Order of two Bloch levels at Γ in a simple cubic lattice with space group Pa3̄

A particle in the infinite continuum has H = −∇² + V, with

V = 0.3 C₁ − 0.6 C₂
C₁ = cos 2x + cos 2y + cos 2z
C₂ = cos 2x sin 2y sin z + cyclic

Lengths are in units of a/2π and energies of (2πħ/a)²/2m, for a cube of side a. Reciprocal vectors G = (h, j, l) have integer entries, and |G|² = h² + j² + l².

At Bloch vector k = (0, 0, 0), sector A is even under (x, y, z) → (x, −y + π, z + π) and (x + π, y, −z + π), and odd under (−x + π, y + π, z). Sector B is even under (x, −y + π, z + π), and odd under (−x + π, y + π, z) and (x + π, y, −z + π). Bound their lowest levels, E_A and E_B, and Δ = E_B − E_A. “+ cyclic” adds the two images, under x → y → z → x, of all the terms before it in its sum.

Bounds are rounded outwards (lower ones down, upper ones up), and each term in a sum's upper bound is rounded up. Percentages, and bounds on Δ for this V, come from the printed numbers.

Term by term V ≥ −(0.3×3 + 0.6×3) = −2.7, and subdividing the cell proves V ≥ v = −1.55.

Sector A has symmetrized waves of kinetic energy 1, 2, 3, …, of which ten are needed.

function | kinetic energy t | mean square
f₁ = sin y | 1 | 1/2
f₂ = cos 2x sin y | 5 | 1/4
f₃ = sin y cos 2z | 5 | 1/4
f₄ = cos 2x cos y sin z | 6 | 1/8
f₅ = sin x sin y sin 2z | 6 | 1/8
f₆ = sin 2x cos 2z | 8 | 1/4
f₇ = sin 3y | 9 | 1/2
f₈ = sin 2x cos 2y cos 2z | 12 | 1/8
f₉ = cos 2x cos 3y sin z | 14 | 1/8
f₁₀ = sin x sin 3y sin 2z | 14 | 1/8

C₁f₁ = −(1/2) f₁ + f₂ + f₃ + (1/2) f₇
C₂f₁ = (1/2) f₄ − (1/2) f₅ + (1/2) f₆ − (1/2) f₈ − (1/2) f₉ + (1/2) f₁₀
Vf₁ = −0.15 f₁ + 0.3 f₂ + 0.3 f₃ − 0.3 f₄ + 0.3 f₅ − 0.3 f₆ + 0.15 f₇ + 0.3 f₈ + 0.3 f₉ − 0.3 f₁₀

So f₁ has energy θ = 1 − 0.15 = 0.85, and squared couplings (after normalization) w₂ = 0.3²/2 = 0.045, w₃ = 0.3²/2 = 0.045, w₄ = 0.3²/4 = 0.0225, w₅ = 0.3²/4 = 0.0225, w₆ = 0.3²/2 = 0.045, w₇ = 0.15² = 0.0225, w₈ = 0.3²/4 = 0.0225, w₉ = 0.3²/4 = 0.0225 and w₁₀ = 0.3²/4 = 0.0225. W = V − v is nonnegative with mean 1.4 in f₁, so Cauchy–Schwarz gives W ≥ |Wf₁⟩⟨Wf₁|/⟨f₁, Wf₁⟩ (Aronszajn). This rank-one term lifts the lowest level of −∇² + v from −0.55 to at least E, for any E between that and the next level, 0.45, at which Σ w/(t + v − E) ≤ 1.4²/(E + 0.55) − 1.4. At E = 0.44 the left side is 0.09/3.01 + 0.045/4.01 + 0.045/6.01 + 0.0225/7.01 + 0.0225/10.01 + 0.045/12.01 ≤ 0.030 + 0.012 + 0.008 + 0.004 + 0.003 + 0.004 = 0.061 and the right is at least 0.579, so E_A ≥ 0.44. V averages −0.15 in f₂, so f₁ + u f₂ has energy (0.85 + 0.3 u + 2.425 u²)/(1 + 0.5 u²), and u = −0.075 gives E_A ≤ 0.84.

Sector B starts at t = 1, 2, 2, …, of which nine are needed.

function | t | mean square
g₁ = cos x | 1 | 1/2
g₂ = cos x cos 2y | 5 | 1/4
g₃ = cos x cos 2z | 5 | 1/4
g₄ = cos x sin 2y sin z | 6 | 1/8
g₅ = sin x sin y cos 2z | 6 | 1/8
g₆ = cos 3x | 9 | 1/2
g₇ = sin 2x cos 2y sin 2z | 12 | 1/8
g₈ = cos 3x sin 2y sin z | 14 | 1/8
g₉ = sin 3x sin y cos 2z | 14 | 1/8

C₁g₁ = (1/2) g₁ + g₂ + g₃ + (1/2) g₆
C₂g₁ = (1/2) g₄ + (1/2) g₅ + (1/2) g₇ + (1/2) g₈ + (1/2) g₉
Vg₁ = 0.15 g₁ + 0.3 g₂ + 0.3 g₃ − 0.3 g₄ − 0.3 g₅ + 0.15 g₆ − 0.3 g₇ − 0.3 g₈ − 0.3 g₉

Here θ = 1 + 0.15 = 1.15, and w₂ = 0.3²/2 = 0.045, w₃ = 0.3²/2 = 0.045, w₄ = 0.3²/4 = 0.0225, w₅ = 0.3²/4 = 0.0225, w₆ = 0.15² = 0.0225, w₇ = 0.3²/4 = 0.0225, w₈ = 0.3²/4 = 0.0225 and w₉ = 0.3²/4 = 0.0225. Now W has mean 1.7, and E = 0.44 lies between −0.55 and 0.45. The sum is 0.09/3.01 + 0.045/4.01 + 0.0225/7.01 + 0.0225/10.01 + 0.045/12.01 ≤ 0.030 + 0.012 + 0.004 + 0.003 + 0.004 = 0.053, against 1.7²/0.99 − 1.7 ≥ 1.219, so E_B ≥ 0.44. V averages 0.15 in g₂, so g₁ + u g₂ has energy (1.15 + 0.3 u + 2.575 u²)/(1 + 0.5 u²), and u = −0.075 gives E_B ≤ 1.14.

So far −0.4 ≤ Δ ≤ 0.7, which leaves the order open. Now let P project on a sector's n functions of least kinetic energy, listed above or not. Ritz's upper bound ignores the rest. Schur's lower bound keeps the couplings to them, but lowers V to −1.55 among them. Aronszajn's lowers W = V + 1.55 ≥ 0 to WP(PWP)⁻¹PW, and also bounds the second level, which Temple's inequality needs.

sector | n | Ritz (upper) | Schur | Aronszajn | Temple | (upper − best lower)/splitting | time
A | 1 | 0.85 | 0.44 | 0.44 | no bound | 134% | 3 ms
A | 3 | 0.850 | 0.786 | 0.789 | 0.602 | 20% | 4 ms
A | 7 | 0.828 | 0.796 | 0.797 | 0.659 | 10% | 4 ms
A | 16 | 0.8088 | 0.8016 | 0.8017 | 0.7406 | 2.3% | 5 ms
A | 38 | 0.802514 | 0.802442 | 0.802443 | 0.801308 | 0.023% | 10 ms
A | 86 | 0.8024498 | 0.8024465 | 0.8024465 | 0.8023628 | 0.0011% | 29 ms
B | 1 | 1.15 | 0.44 | 0.44 | no bound | 232% | 3 ms
B | 3 | 1.150 | 1.087 | 1.090 | 0.280 | 20% | 4 ms
B | 7 | 1.128 | 1.102 | 1.102 | 0.847 | 8.5% | 4 ms
B | 19 | 1.1141 | 1.1074 | 1.1075 | 0.9824 | 2.2% | 6 ms
B | 43 | 1.108309 | 1.108275 | 1.108275 | 1.106983 | 0.011% | 12 ms
B | 100 | 1.10827812 | 1.10827744 | 1.10827745 | 1.10823280 | 0.00022% | 33 ms

Hence 0.30582765 ≤ Δ ≤ 0.30583162, and A is lower. Among all the levels at this k (uncertified), E_A is shared by bands 2 to 4 and E_B is shared by bands 5 to 7.

First-order perturbation theory gives Δ = 0.3. Second order gives 0.85 − 0.09/4 − 0.045/5 − 0.045/7 − 0.0225/8 − 0.0225/11 − 0.045/13 ≈ 0.80375 for A, which is provably too high, by about 0.43% of |Δ|. For B it gives 1.15 − 0.09/4 − 0.045/5 − 0.0225/8 − 0.0225/11 − 0.045/13 ≈ 1.11018, which is provably too high, by about 0.62% of |Δ|.

With λV in place of V, the two unrounded second-order sums predict Δ ≈ 0.3 λ + 0.006429 λ².

λ | predicted | certified Δ
−1 | −0.294 | [−0.294, −0.293]
0.25 | 0.0754 | [0.0753, 0.0754]
0.5 | 0.152 | [0.151, 0.152]
1 | 0.306 | [0.305, 0.306]
2 | 0.626 | [0.583, 0.584]
4 | 1.30 | [0.374, 0.375]